Casimir bounds for a Heisenberg magnet in a field on a graph of six sites and seven bonds

Site i has spin sᵢ and spin vector Sᵢ (ħ = 1). Enclose the lowest eigenvalue E₀ of
  H = S₁·S₂ + S₂·S₃ + S₂·S₄ + S₃·S₄ + S₃·S₅ + S₄·S₅ + S₅·S₆ − 3Σᵢ Sᵢᶻ, with all spins 1

Bounds are rounded outwards (lower ones down, upper ones up). Percentages come from the rounded numbers as printed.

Giving each term its own lowest eigenvalue, E₀ ≥ −32. Larger blocks can do better, and the addition of angular momenta solves some of them.

Two groups of sites whose spins add up to p and q have, at total spin S, a scalar product of at least [S(S+1) − p(p+1) − q(q+1)]/2. When a block's field μ equals one of its allowed values of S, S(S+1)/2 − μS is least there. Allowing single bonds to take shares of the field, write H as the sum of the left sides in
  2(−S₁ᶻ) ≥ −2
  2(−S₆ᶻ) ≥ −2
  S₁·S₂ − (S₁ + S₂)ᶻ ≥ (2 − 2·2)/2 − 1 = −2
  S₂·S₃ − (S₂ + S₃)ᶻ ≥ −2
  S₂·S₄ − (S₂ + S₄)ᶻ ≥ −2
  S₃·S₄ − (S₃ + S₄)ᶻ ≥ −2
  S₃·S₅ − (S₃ + S₅)ᶻ ≥ −2
  S₄·S₅ − (S₄ + S₅)ᶻ ≥ −2
  S₅·S₆ − (S₅ + S₆)ᶻ ≥ −2
The shared terms add up: −2 − 1 = −3 for S₁ᶻ, S₆ᶻ; −1 − 1 − 1 = −3 for S₂ᶻ, S₃ᶻ, S₄ᶻ, S₅ᶻ. So E₀ ≥ −18.

If the spins of two groups of sites add up to p ≥ q, the scalar product of their spin vectors is at least −q(p + 1). Allowing stars (a site with some of its neighbours), write H as the sum of the left sides in
  −S₁ᶻ ≥ −1
  −S₆ᶻ ≥ −1
  (1/3)[S₁·S₂ − 2(S₁ + S₂)ᶻ] ≥ (1/3)[(6 − 2·2)/2 − 4] = −1
  S₂·S₄ − (S₂ + S₄)ᶻ ≥ −2
  (2/3)[S₃·S₄ − (S₃ + S₄)ᶻ] ≥ (2/3)[(2 − 2·2)/2 − 1] = −4/3
  (1/3)[S₃·S₅ − (S₃ + S₅)ᶻ] ≥ (1/3)[(2 − 2·2)/2 − 1] = −2/3
  (2/3)[S₄·S₅ − (S₄ + S₅)ᶻ] ≥ −4/3
  (1/3)[S₅·S₆ − 2(S₅ + S₆)ᶻ] ≥ −1
  (2/3)[S₂·(S₁ + S₃) − 2(S₁ + S₂ + S₃)ᶻ] ≥ (2/3)[(6 − 2 − 6)/2 − 4] = −10/3
  (1/3)S₃·(S₂ + S₄ + S₅) ≥ −(1/3)·1·4 = −4/3
  (1/3)[S₅·(S₃ + S₆) − 2(S₃ + S₅ + S₆)ᶻ] ≥ (1/3)[(6 − 2 − 6)/2 − 4] = −5/3
  (1/3)[S₅·(S₄ + S₆) − 2(S₄ + S₅ + S₆)ᶻ] ≥ −5/3
Here −1 − (1/3)·2 − (2/3)·2 = −3 for S₁ᶻ; −1 − (1/3)·2 − (1/3)·2 − (1/3)·2 = −3 for S₆ᶻ; 1/3 + 2/3 = 1 for S₁·S₂; −(1/3)·2 − 1 − (2/3)·2 = −3 for S₂ᶻ; −1 − 2/3 − 2/3 − (1/3)·2 = −3 for S₄ᶻ; 2/3 + 1/3 = 1 for S₃·S₄, S₄·S₅, S₂·S₃; −2/3 − 1/3 − (2/3)·2 − (1/3)·2 = −3 for S₃ᶻ; 1/3 + 1/3 + 1/3 = 1 for S₃·S₅, S₅·S₆; −1/3 − 2/3 − (1/3)·2 − (1/3)·2 − (1/3)·2 = −3 for S₅ᶻ. So E₀ ≥ −52/3 ≥ −17.3334.

Over all pairs of a group with total spin S, Σ Sᵢ·Sⱼ = [S(S+1) − Σ sᵢ(sᵢ+1)]/2. Allowing fully connected groups, write H as the sum of the left sides in
  −S₁ᶻ ≥ −1
  −S₆ᶻ ≥ −1
  (2/3)[S₁·S₂ − 2(S₁ + S₂)ᶻ] ≥ (2/3)[(6 − 2·2)/2 − 4] = −2
  (1/3)[S₂·S₃ − (S₂ + S₃)ᶻ] ≥ −2/3
  (1/3)[S₄·S₅ − (S₄ + S₅)ᶻ] ≥ −2/3
  (1/3)[S₂·(S₁ + S₄) − 2(S₁ + S₂ + S₄)ᶻ] ≥ −5/3
  (2/3)[S₅·(S₃ + S₆) − 2(S₃ + S₅ + S₆)ᶻ] ≥ −10/3
  (1/3)[S₅·(S₄ + S₆) − 2(S₄ + S₅ + S₆)ᶻ] ≥ −5/3
  (2/3)[S₂·S₃ + S₂·S₄ + S₃·S₄ − (S₂ + S₃ + S₄)ᶻ] ≥ (2/3)[(2 − 3·2)/2 − 1] = −2
  (1/3)[S₃·S₄ + S₃·S₅ + S₄·S₅ − 2(S₃ + S₄ + S₅)ᶻ] ≥ (1/3)[(6 − 3·2)/2 − 4] = −4/3
Here −1 − (2/3)·2 − (1/3)·2 = −3 for S₁ᶻ, S₆ᶻ; 2/3 + 1/3 = 1 for S₁·S₂, S₃·S₅, S₅·S₆, S₃·S₄; −(2/3)·2 − 1/3 − (1/3)·2 − 2/3 = −3 for S₂ᶻ; 1/3 + 2/3 = 1 for S₂·S₃, S₂·S₄; −1/3 − (2/3)·2 − 2/3 − (1/3)·2 = −3 for S₃ᶻ; 1/3 + 1/3 + 1/3 = 1 for S₄·S₅; −1/3 − (1/3)·2 − (1/3)·2 − 2/3 − (1/3)·2 = −3 for S₄ᶻ; −1/3 − (2/3)·2 − (1/3)·2 − (1/3)·2 = −3 for S₅ᶻ. So E₀ ≥ −46/3 ≥ −15.3334.

Allowing bipartite blocks (two groups with every bond between them), write H as the sum of the left sides in
  −S₁ᶻ ≥ −1
  −S₆ᶻ ≥ −1
  (2/3)[S₁·S₂ − 2(S₁ + S₂)ᶻ] ≥ −2
  (1/6)[S₂·(S₁ + S₃) − 2(S₁ + S₂ + S₃)ᶻ] ≥ (1/6)[(6 − 2 − 6)/2 − 4] = −5/6
  (1/6)[S₂·(S₁ + S₄) − 2(S₁ + S₂ + S₄)ᶻ] ≥ −5/6
  (1/2)[S₅·(S₃ + S₆) − 2(S₃ + S₅ + S₆)ᶻ] ≥ (1/2)[(6 − 2 − 6)/2 − 4] = −5/2
  (1/2)[S₅·(S₄ + S₆) − 2(S₄ + S₅ + S₆)ᶻ] ≥ −5/2
  (2/3)[S₂·S₃ + S₂·S₄ + S₃·S₄ − (S₂ + S₃ + S₄)ᶻ] ≥ −2
  (1/3)[S₃·S₄ + S₃·S₅ + S₄·S₅ − 2(S₃ + S₄ + S₅)ᶻ] ≥ −4/3
  (1/6)[(S₂ + S₅)·(S₃ + S₄) − 2(S₂ + S₃ + S₄ + S₅)ᶻ] ≥ (1/6)[(6 − 2·6)/2 − 4] = −7/6
Here −1 − (2/3)·2 − (1/6)·2 − (1/6)·2 = −3 for S₁ᶻ; −1 − (1/2)·2 − (1/2)·2 = −3 for S₆ᶻ; 2/3 + 1/6 + 1/6 = 1 for S₁·S₂; −(2/3)·2 − (1/6)·2 − (1/6)·2 − 2/3 − (1/6)·2 = −3 for S₂ᶻ; 1/6 + 2/3 + 1/6 = 1 for S₂·S₃, S₂·S₄; −(1/6)·2 − (1/2)·2 − 2/3 − (1/3)·2 − (1/6)·2 = −3 for S₃ᶻ, S₄ᶻ; 1/2 + 1/3 + 1/6 = 1 for S₃·S₅, S₄·S₅; 1/2 + 1/2 = 1 for S₅·S₆; −(1/2)·2 − (1/2)·2 − (1/3)·2 − (1/6)·2 = −3 for S₅ᶻ; 2/3 + 1/3 = 1 for S₃·S₄. So E₀ ≥ −91/6 ≥ −15.1667.

For an upper bound, take the state with
  S₂ + S₅ (spin 2) and S₁ + S₃ + S₄ + S₆ (spin 4) coupled to spin 4 up, with scalar product −3 and ⟨S₁ᶻ⟩ = ⟨S₃ᶻ⟩ = ⟨S₄ᶻ⟩ = ⟨S₆ᶻ⟩ = 17/20, ⟨S₂ᶻ⟩ = ⟨S₅ᶻ⟩ = 3/10
In a group of sites at its largest spin p, Sᵢ acts as sᵢ/p times the group's spin, and an inner bond gives sᵢsⱼ. The moments follow from a rule: if spins p and q are coupled to total spin S with Sᶻ = S, the first has the mean z component [S(S+1) + p(p+1) − q(q+1)]/(2S + 2). This gives ⟨H⟩ = −3/8 − 3/8 − 3/8 + 1 − 3/8 − 3/8 − 3/8 − 3·4 = −53/4 = −13.25.

Hence −15.1667 ≤ E₀ ≤ −13.25, a gap of 14% of the trial energy's depth below the spectrum's mean (at 0). Numerically (uncertified) E₀ ≈ −13.6091, so the lower bound has 81% of the slack.